A moment hierarchy for spins 1 on a decagonal bipyramid

All 12 sites have spin s = 1. H = Σ J Sᵢ·Sⱼ over 30 bonds:
J = 1 on the path 1–2–…–11, 1–10, 1–11, 1–12, 2–11, 2–12, 3–11, 3–12, 4–11, 4–12, 5–11, 5–12, 6–11, 6–12, 7–11, 7–12, 8–11, 8–12, 9–11, 9–12, 10–12
It has 531,441 states and 40 site symmetries. Enclose its ground-state energy E₀.

Bounds are rounded outwards (lower ones down, upper ones up). Gaps and percentages come from the printed bounds.

Luttinger–Tisza. As a matrix, J + diag(μ) ⪰ 0 for μ = 2 on {1…10} and 5 on {11,12}. Then H + ½Σ μSᵢ² is a sum of squares, and E₀ ≥ −½Σ μ s(s+1) = −½(10×2×2 + 2×5×2) ≥ −30.000. With s² instead, unentangled states have ⟨H⟩ ≥ −15.000.

Or split H into solvable pieces and their symmetry images, and add up the minima. S(A) sums the spins on the sites A:
  0.25 S(1,2,11)² ≥ 0 [20 images]
Pairs in several pieces get their full J: 2×0.5 = 1 on 1–2, 1–11 (and pairs equivalent by symmetry). Subtract the squares' s(s+1) terms, 15×2 = 30. So E₀ ≥ −30.

From above, couple spins of sizes a and b to c (a ⊗ b → c), step by step. In a coupled state Sᵢ acts as gᵢS(A) (projection theorem), with g = 1 at first. Joining A to B adds the energy K times the product S(A)·S(B), where K = Σ J gᵢgⱼ over the bonds between them:
  Align S(1,3,5,7,9) to 5: g = 1/5.
  Align S(2,4,6,8,10) to 5: g = 1/5.
  Align S(11,12) to 2: g = 1/2.
  S(1,3,5,7,9) with S(2,4,6,8,10), 5 ⊗ 5 → 4: product (20 − 30 − 30)/2 = −20, K = 10×1×(1/5)×(1/5) = 0.4, energy −8; g scales by 1/2 and 1/2.
  S(1…10) with S(11,12), 4 ⊗ 2 → 2: product (6 − 20 − 6)/2 = −10, K = 20×1×(1/10)×(1/2) = 1, energy −10.
So E₀ ≤ −8 − 10 = −18, with S = 2.

Matrix-product states of spin 2 keeping 10, 30, 100 and 128 multiplets (2 s) certify E₀ ≤ −18.939, −19.263, −19.277 and −19.277. From below, minimize ⟨H⟩ over moments that obey ⟨O†O⟩ ≥ 0 for O in a growing span of operators, and two commutator conditions that any ground state meets. Quadratics are Sᵢ·Sⱼ, Sᵢ×Sⱼ and the symmetric traceless tensors SᵢᵃSⱼᵇ (also with i = j). Gaps are relative to the best trial energy, −19.277:
  the identity and the 12 spins, which is Luttinger–Tisza with the best μ (7 moments, <0.1 s): E₀ ≥ −30.000, gap 56%
  + quadratics on the 30 bonds (64 moments, <0.1 s): E₀ ≥ −21.263, gap 10%
  + quadratics on all 66 pairs (122 moments, 0.2 s): E₀ ≥ −19.843, gap 2.9%
  + ⟨[H, Sᵢ·Sⱼ×Sₖ]⟩ = 0 (122 moments, 0.1 s): E₀ ≥ −19.834, gap 2.9%
  + ⟨[O†, [H, O]]⟩ ≥ 0 (122 moments, 0.5 s): E₀ ≥ −19.725, gap 2.3%
  + Sᵢ(Sⱼ·Sₖ) and Sᵢ·Sⱼ×Sₖ on connected sites (846 moments, 3 s): E₀ ≥ −19.384, gap 0.56%
So −1.6154 ≤ E₀/12 ≤ −1.6064. Entanglement gains at least −15 + 19.277 = 4.277, and the enclosure's width, 0.107, is 2.5% of that.

The quadratics gain 10.157 in reaching −19.843. That bound falls to −21.050 (12% of the gain lost) without Sᵢ·Sⱼ, falls to −25.280 (54% of the gain lost) without Sᵢ×Sⱼ and barely changes without the tensors.

Uncertified mean ⟨Sᵢ·Sⱼ⟩ in the last relaxation (trial state in brackets):
  distance 1: −0.973 (−0.928) on 10 pairs like 1–2, −0.483 (−0.500) on 20 pairs like 1–11
  distance 2: 0.859 (0.875) on 10 pairs like 1–3, −0.463 (−0.479) on 10 pairs like 1–4, 0.711 (0.751) on 10 pairs like 1–5, −0.419 (−0.438) on 5 pairs like 1–6, 1.000 (1.000) on 11–12
The pieces' gap of 56% arises as the trial state's unrounded correlations give 0.25 S(1,2,11)² ≈ 0.54 against 0.

With ⟨H⟩ at most the trial energy, quadratics and commutators certify that in any ground state ⟨Sᵢ·Sⱼ⟩, averaged over the 20 pairs like 1–11, is in [−0.644, −0.356], out of [−2, 1]. Likewise 0.8 ≤ S(S+1) ≤ 15.3, so the total spin is between 1 and 3.